4 fermions (2 up, 2 down) with Coulomb and harmonic forces in 3D

In the 3D continuum (ħ = 1), 4 fermions (2 up, 2 down) have H = Σ pᵢ²/2 + Σ (−1/rᵢⱼ + rᵢⱼ²/10), with 6 pairs. Bound the lowest energy E at zero total momentum.

Final and intermediate bounds are rounded outwards (lower ones down, upper ones up), with their coefficients rounded in the safe direction. Gaps come from the printed numbers.

1. Hall and Post's identity. At zero total momentum Σ pᵢ² = Σ (pᵢ − pⱼ)²/4, so H is 1/2 of a sum over pairs of h = −∇² − 2/r + r²/5. Total spin at least 0 makes at least 3·4·2/8 = 3 of the 6 pairs triplets on average, and those are odd in r. Odd levels lie higher, so that least number is the worst case.

2. A Coulomb envelope. Positive powers of r are convex in 1/r, so they lie above their tangents, and −∇² − g/r ≥ −g²/(2ℓ + 2)² at angular momentum ℓ.
Touching at r = 0.9, h ≥ −∇² + 0.486 − 2.2916/r ≥ 0.486 − 2.2916²/4 ≥ −0.8269 for even pairs.
Touching at r = 1.8, h ≥ −∇² + 1.944 − 4.3328/r ≥ 1.944 − 4.3328²/16 ≥ 0.7706 for odd pairs.
So E ≥ (3/2)(−0.8269) + (3/2)·0.7706 ≥ −0.085.

3. Local energies. If φu > 0 and Q = r(h − ε)(φu)/φ ≥ 0, then h ≥ ε at that angular momentum, by Barta's inequality. The polynomial u is the series solution of Q = 0, cut off and rounded down.
Even pairs are lowest at ℓ = 0.
ε = −0.68, φ = exp(−1.1r − 0.11r²): Q = −ru″ − (2 − 2.2r − 0.44r²)u′ + (0.2 + 0.13r − 0.484r² + 0.1516r³)u.
Then u = 1 + 0.1r gives Q ≥ 0.37r − 0.427r² + 0.103r³ + 0.0151r⁴ ≥ r(r − 1.55)²(0.1498 + 0.0151r), term by term.
ε = −0.612, φ = exp(−1.4r − 0.11r²): Q = −ru″ − (2 − 2.8r − 0.44r²)u′ + (0.8 − 0.688r − 0.616r² + 0.1516r³)u.
Then u = 1 + 0.4r + 0.125r² gives Q ≥ 0.002r + 0.0848r² − 0.0708r³ − 0.01636r⁴ + 0.01895r⁵ ≥ r²(r − 1.45)²(0.03859 + 0.01895r), term by term.
ε = −0.601, φ = exp(−1.6r − 0.11r²): Q = −ru″ − (2 − 3.2r − 0.44r²)u′ + (1.2 − 1.299r − 0.704r² + 0.1516r³)u.
Then u = 1 + 0.6r + 0.2235r² + 0.03993r³ gives Q ≥ 0.00004r² + 0.066797r³ − 0.065546r⁴ + 0.0057718r⁵ + 0.0060533r⁶ ≥ r³(r − 1.61)²(0.02526 + 0.0060533r), term by term.
Odd pairs are lowest at ℓ = 1.
ε = 1.10, φ = r·exp(−0.52r − 0.17r²): Q = −ru″ − (4 − 1.04r − 0.68r²)u′ + (0.08 + 0.3296r − 0.3536r² + 0.0844r³)u.
Then u = 1 + 0.02r gives Q ≥ 0.352r − 0.334r² + 0.0773r³ + 0.00168r⁴ ≥ r(r − 2.03)²(0.08412 + 0.00168r), term by term.
ε = 1.134, φ = r·exp(−0.83r − 0.17r²): Q = −ru″ − (4 − 1.66r − 0.68r²)u′ + (1.32 − 0.1229r − 0.5644r² + 0.0844r³)u.
Then u = 1 + 0.33r + 0.086r² gives Q ≥ 0.0005r + 0.0184r² + 0.00453r³ − 0.0207r⁴ + 0.00725r⁵ ≥ r²(r − 1.8)²(0.0054 + 0.00725r), term by term.
ε = 1.140, φ = r·exp(−0.99r − 0.17r²): Q = −ru″ − (4 − 1.98r − 0.68r²)u′ + (1.96 − 0.4201r − 0.6732r² + 0.0844r³)u.
Then u = 1 + 0.49r + 0.151r² + 0.0193r³ gives Q ≥ 0.0005r + 0.000671r² + 0.04892r³ − 0.02904r⁴ − 0.0002484r⁵ + 0.001628r⁶ ≥ r³(r − 2.49)²(0.007859 + 0.001628r), term by term.
The first polynomials give E ≥ (3/2)(−0.68) + (3/2)·1.10 = 0.63, and the last E ≥ (3/2)(−0.601) + (3/2)·1.140 ≥ 0.808.

4. A trial state. Fill the unit oscillator's orbitals, labelled by Cartesian quanta: (0,0,0) (1,0,0) for both spins. The pair distribution follows from the form factors ⟨a|e^(ik·r)|b⟩, quoted without e^(−x/2), where x = k²/2. Each mode contributes the Laguerre polynomial Lₙ(y) on the diagonal, and the squared modulus (m!/n!)y^(n−m)[Lₘ^(n−m)(y)]² between m < n quanta, with y half the square of that component of k. The squared form factors between different orbitals average to x/3 for (0,0,0)(1,0,0).
Averaged over directions, the square of the diagonal form factors' sum is 16 − 16x/3 + 0.8x².
Exchange removes the sum of all squared moduli, 2 + x²/5 (each spin).
Halving the rest, Σ⟨e^(ik·rᵢⱼ)⟩ = (6 − 8x/3 + x²/5)e^(−x). By Fourier transformation, xʲe^(−x) adds to ⟨rˢ⟩ the Gaussian's value times (−s/2)(1 − s/2)…(j − 1 − s/2).
In Σ⟨1/rᵢⱼ⟩ the powers of x count as 1, 1/2, 3/4 times √(2/π), which gives (6 − 4/3 + 0.15)·√(2/π) ≥ 3.8431.
In Σ⟨rᵢⱼ²⟩ the powers of x count as 1, −1, 0 times 3, which gives (6 + 8/3)·3 = 26.
No particle can lose a quantum, so the centre of mass is in its ground state, and the relative motion has the oscillator energy 2 + 9/2 = 13/2, half of it kinetic.

5. The upper bound. Stretching that state by t gives ⟨H⟩ ≤ 13/(4t²) − 3.8431/t + 2.6t². At t = 0.88, E ≤ 1.844.

Result: 0.808 ≤ E ≤ 1.844. Relative to the trial state's kinetic energy, (13/4)/0.88² ≈ 4.20, the gaps are 45.9% (Coulomb envelope), 28.9% (first polynomial) and 24.7% (last polynomial). The pair's numerical solution, which guided each ε, would give 0.835 (uncertified).

Second case. 4 fermions (2 up, 2 down) have H = Σ pᵢ²/2 + Σ (−1/rᵢⱼ + rᵢⱼ²/2), with 6 pairs.

1. Hall and Post's identity. At zero total momentum Σ pᵢ² = Σ (pᵢ − pⱼ)²/4, so H is 1/2 of a sum over pairs of h = −∇² − 2/r + r². Total spin at least 0 makes at least 3·4·2/8 = 3 of the 6 pairs triplets on average, and those are odd in r.

2. A Coulomb envelope.
Touching at r = 0.7, h ≥ −∇² + 1.47 − 2.686/r ≥ 1.47 − 2.686²/4 ≥ −0.3337 for even pairs.
Touching at r = 1.3, h ≥ −∇² + 5.07 − 6.394/r ≥ 5.07 − 6.394²/16 ≥ 2.5147 for odd pairs.
So E ≥ (3/2)(−0.3337) + (3/2)·2.5147 ≥ 3.271.

3. Local energies.
Even pairs are lowest at ℓ = 0.
ε = 0.21, φ = exp(−1.3r − 0.25r²): Q = −ru″ − (2 − 2.6r − r²)u′ + (0.6 − 0.4r − 1.3r² + 0.75r³)u.
Then u = 1 + 0.3r gives Q ≥ 0.56r − 1.12r² + 0.36r³ + 0.225r⁴ ≥ r(r − 0.861)²(0.7474 + 0.225r), term by term.
ε = 0.29, φ = exp(−1.8r − 0.25r²): Q = −ru″ − (2 − 3.6r − r²)u′ + (1.6 − 2.03r − 1.8r² + 0.75r³)u.
Then u = 1 + 0.8r + 0.355r² gives Q ≥ 0.5r² − 0.7007r³ − 0.039r⁴ + 0.2662r⁵ ≥ r²(r − 0.99)²(0.488 + 0.2662r), term by term.
ε = 0.32, φ = exp(−2.1r − 0.25r²): Q = −ru″ − (2 − 4.2r − r²)u′ + (2.2 − 3.23r − 2.1r² + 0.75r³)u.
Then u = 1 + 1.1r + 0.635r² + 0.181r³ gives Q ≥ 0.006r² + 0.3377r³ − 0.5502r⁴ + 0.09615r⁵ + 0.1357r⁶ ≥ r³(r − 0.96)²(0.356 + 0.1357r), term by term.
Odd pairs are lowest at ℓ = 1.
ε = 3.33, φ = r·exp(−0.7r − 0.4r²): Q = −ru″ − (4 − 1.4r − 1.6r²)u′ + (0.8 + 0.18r − 1.12r² + 0.36r³)u.
Then u = 1 + 0.2r gives Q ≥ 0.62r − 0.764r² + 0.136r³ + 0.072r⁴ ≥ r(r − 1.36)²(0.3318 + 0.072r), term by term.
ε = 3.38, φ = r·exp(−1.1r − 0.4r²): Q = −ru″ − (4 − 2.2r − 1.6r²)u′ + (2.4 − 0.59r − 1.76r² + 0.36r³)u.
Then u = 1 + 0.6r + 0.217r² gives Q ≥ 0.3216r² − 0.1297r³ − 0.1660r⁴ + 0.07812r⁵ ≥ r²(r − 1.74)²(0.1058 + 0.07812r), term by term.
ε = 3.398, φ = r·exp(−1.2r − 0.4r²): Q = −ru″ − (4 − 2.4r − 1.6r²)u′ + (2.8 − 0.838r − 1.92r² + 0.36r³)u.
Then u = 1 + 0.7r + 0.2802r² + 0.04127r³ gives Q ≥ 0.00006r² + 0.090532r³ − 0.12248r⁴ + 0.021633r⁵ + 0.014857r⁶ ≥ r³(r − 1.242)²(0.058537 + 0.014857r), term by term.
The first polynomials give E ≥ (3/2)·0.21 + (3/2)·3.33 = 5.31, and the last E ≥ (3/2)·0.32 + (3/2)·3.398 = 5.577.

4. A trial state. As in the last case.

5. The upper bound. Stretching that state by t gives ⟨H⟩ ≤ 13/(4t²) − 3.8431/t + 13t². At t = 0.63, E ≤ 7.249.

Result: 5.577 ≤ E ≤ 7.249. Relative to the trial state's kinetic energy, (13/4)/0.63² ≈ 8.19, the gaps are 48.6% (Coulomb envelope), 23.7% (first polynomial) and 20.4% (last polynomial). The pair's numerical solution would give 5.666 (uncertified).